The order of the low levels of Li₂H₂⁶⁺ (60° rhombus, R = 0.8 bohr)

Two electrons move in the continuum around fixed nuclei: Li(1), H(1), Li(2) and H(2) go round a rhombus of side R, whose angle at Li(1) is 60°, where R = 0.8. In atomic units Ĥ = h₁ + h₂ + 1/r₁₂, with h = −∇²/2 − 3/r_Li(1) − 1/r_H(1) − 3/r_Li(2) − 1/r_H(2). Energies omit the nuclear repulsion, 1/0.8 + 4·3/0.8 + 9/1.3856 ≈ 22.745. The point group is D2h, with Li(1) at (0.69, 0, 0), H(1) at (0, 0.40, 0), Li(2) at (−0.69, 0, 0) and H(2) at (0, −0.40, 0). Levels are numbered 1¹Ag, 2¹Ag, … in each sector. How much of their order can be proved?

Bounds are rounded outwards (lower ones down, upper ones up). Gaps come from the printed numbers.

The states of h below −1.45 are counted by the eigenvalues above 1 of its Birman–Schwinger kernel. Expanding that in 2024 Sturmians, with a bound on the rest, shows that eigenvalue number 31 is at most 0.983, so there are only 30: 8×ag + 5×b₃u + 5×b₂u + 5×b₁u + 2×b₁g + 2×b₂g + 2×b₃g + au. Gaussian orbitals |i⟩ approximate those, and 2×ag + b₁g + b₂g + b₁u more allow for correlation. Bounds on their residuals prove h ≥ Σ eᵢ|i⟩⟨i| − 1.45(1 − P), where P projects on all 35. These are the main ones used below, with their radius about the centre of charge, their mean inverse distance from each kind of centre (which shows where they sit) and their e:

orbital | √⟨r²⟩ | ⟨1/r_Li(1)⟩ | ⟨1/r_H(1)⟩ | e
1ag | 0.716 | 1.78 | 1.58 | −9.995
1b₃u | 0.846 | 2.05 | 1.22 | −8.634
1b₂u | 1.01 | 1.01 | 1.41 | −5.520
1b₁u | 1.10 | 0.97 | 1.06 | −5.068
2ag | 1.0 | 1.42 | 1.36 | −5.043
3ag | 1.6 | 0.81 | 0.80 | −4.024
1b₁g | 1.4 | 0.86 | 0.84 | −3.594
1b₂g | 1.5 | 0.85 | 0.78 | −3.507
2b₃u | 1.9 | 0.78 | 0.65 | −3.402

Without repulsion a configuration has its bare energy, the sum of its e. A state with an electron outside P is only known to lie above −9.995 − 1.45 = −11.445, a ceiling on every bound from these orbitals. Bazley's projection restores part of the repulsion: by Cauchy–Schwarz, 1/r₁₂ is at least the operator that is (Q r₁₂ Q)⁻¹ on a set Q of configurations and 0 elsewhere, so that replacement lowers every level. Here Q holds all 1225 products, and the true Ĥ in the same space gives upper bounds (31 s). Each gap is relative to the level's distance below the one-electron ion at −9.984.

level | leading configuration (uncertified) | its bare energy | lower | upper | gap
1¹Ag | (1ag)² 96% | −9.995 − 9.995 = −19.990 | −18.739 | −18.649 | 1.0%
1³B₃u | 1ag 1b₃u over 99% | −9.995 − 8.634 = −18.629 | −17.803 | −17.765 | 0.49%
1¹B₃u | 1ag 1b₃u 98% | −9.995 − 8.634 = −18.629 | −17.045 | −16.798 | 3.6%
2¹Ag | (1b₃u)² 92% | −8.634 − 8.634 = −17.268 | −16.029 | −15.849 | 3.1%
1³B₂u | 1ag 1b₂u 99% | −9.995 − 5.520 = −15.515 | −14.639 | −14.584 | 1.2%
1¹B₂u | 1ag 1b₂u 97% | −9.995 − 5.520 = −15.515 | −14.473 | −14.346 | 2.9%
1³B₁u | 1ag 1b₁u 99% | −9.995 − 5.068 = −15.063 | −14.212 | −14.179 | 0.79%
1³Ag | 1ag 2ag 99% | −9.995 − 5.043 = −15.038 | −14.117 | −14.035 | 2.0%
1¹B₁u | 1ag 1b₁u 97% | −9.995 − 5.068 = −15.063 | −14.078 | −14.008 | 1.7%
3¹Ag | 1ag 2ag 93% | −9.995 − 5.043 = −15.038 | −13.875 | −13.655 | 6.0%
2³Ag | 1ag 3ag 98% | −9.995 − 4.024 = −14.019 | −13.351 | −13.321 | 0.90%
1¹B₁g | 1b₃u 1b₂u 82% | −8.634 − 5.520 = −14.154 | −13.306 | −13.253 | 1.6%
1³B₁g | 1b₃u 1b₂u 94% | −8.634 − 5.520 = −14.154 | −13.297 | −13.243 | 1.7%
4¹Ag | 1ag 3ag 96% | −9.995 − 4.024 = −14.019 | −13.290 | −13.229 | 1.9%
1¹B₂g | 1b₃u 1b₁u 57% | −8.634 − 5.068 = −13.702 | −12.966 | −12.941 | 0.85%
1³B₂g | 1b₃u 1b₁u 66% | −8.634 − 5.068 = −13.702 | −12.926 | −12.895 | 1.1%
2³B₃u | 1ag 2b₃u 66% | −9.995 − 3.402 = −13.397 | −12.865 | −12.795 | 2.5%
2³B₁g | 1ag 1b₁g 93% | −9.995 − 3.594 = −13.589 | −12.848 | −12.796 | 1.8%
2¹B₃u | 1ag 2b₃u 91% | −9.995 − 3.402 = −13.397 | −12.807 | −12.732 | 2.7%
3³B₃u | 1b₃u 2ag 67% | −8.634 − 5.043 = −13.677 | −12.801 | −12.727 | 2.7%
2¹B₁g | 1ag 1b₁g 79% | −9.995 − 3.594 = −13.589 | −12.763 | −12.652 | 4.2%
2³B₂g | 1ag 1b₂g 65% | −9.995 − 3.507 = −13.502 | −12.723 | −12.672 | 1.9%

The same calculation puts every other level at −12.607 or above, so exactly 11·1 + 11·3 = 44 states lie lower, counting each level's spin and spatial degeneracy. The proved order is 1¹Ag < 1³B₃u < 1¹B₃u < 2¹Ag < 1³B₂u < 1¹B₂u < 1³B₁u < {1³Ag, 1¹B₁u} < 3¹Ag < 2³Ag < {1¹B₁g, 1³B₁g, 4¹Ag} < 1¹B₂g < 1³B₂g < {2³B₃u, 2³B₁g, 2¹B₃u, 3³B₃u, 2¹B₁g, 2³B₂g}, with chains of overlapping enclosures in braces. Within braces, 2³B₃u and 2³B₁g lie below 2¹B₁g and 2³B₂g; 2¹B₃u and 3³B₃u lie below 2³B₂g. Repulsion puts 2³B₃u below 2¹B₁g, although 1ag 2b₃u starts 0.192 above 1ag 1b₁g.

Separate Temple–Lehmann bounds with correlated Gaussians narrow 1¹Ag to [−18.656135, −18.656107], 1³B₃u to [−17.7672333, −17.7672065], 1¹B₃u to [−16.8256076, −16.8255406] and 2¹Ag to [−15.867616, −15.867531].

Where one configuration makes up at least half of both a triplet and a singlet of the same symmetry, the best of these enclosures test Hund's rule. The means are those of the pure configuration in each spin:

configuration | levels | ⟨r₁₂⟩ | ⟨1/r₁₂⟩ | singlet − triplet | lower level
1ag 1b₃u | 1³B₃u, 1¹B₃u | 1.30, 0.702 | 0.857, 1.91 | [0.9415989, 0.9416927] | triplet
1ag 1b₂u | 1³B₂u, 1¹B₂u | 1.23, 1.06 | 0.936, 1.22 | [0.111, 0.293] | triplet
1ag 1b₁u | 1³B₁u, 1¹B₁u | 1.29, 1.15 | 0.900, 1.12 | [0.101, 0.204] | triplet
1ag 2ag | 1³Ag, 3¹Ag | 1.16, 1.09 | 1.01, 1.38 | [0.160, 0.462] | triplet
1ag 3ag | 2³Ag, 4¹Ag | 1.63, 1.60 | 0.708, 0.822 | [0.031, 0.122] | triplet
1b₃u 1b₂u | 1³B₁g, 1¹B₁g | 1.24, 1.22 | 0.936, 1.03 | [−0.063, 0.044] | undecided
1b₃u 1b₁u | 1³B₂g, 1¹B₂g | 1.30, 1.28 | 0.893, 0.985 | [−0.071, −0.015] | singlet
1ag 2b₃u | 2³B₃u, 2¹B₃u | 1.87, 1.85 | 0.639, 0.721 | [−0.012, 0.133] | undecided
1ag 1b₁g | 2³B₁g, 2¹B₁g | 1.50, 1.48 | 0.790, 0.877 | [0.033, 0.196] | triplet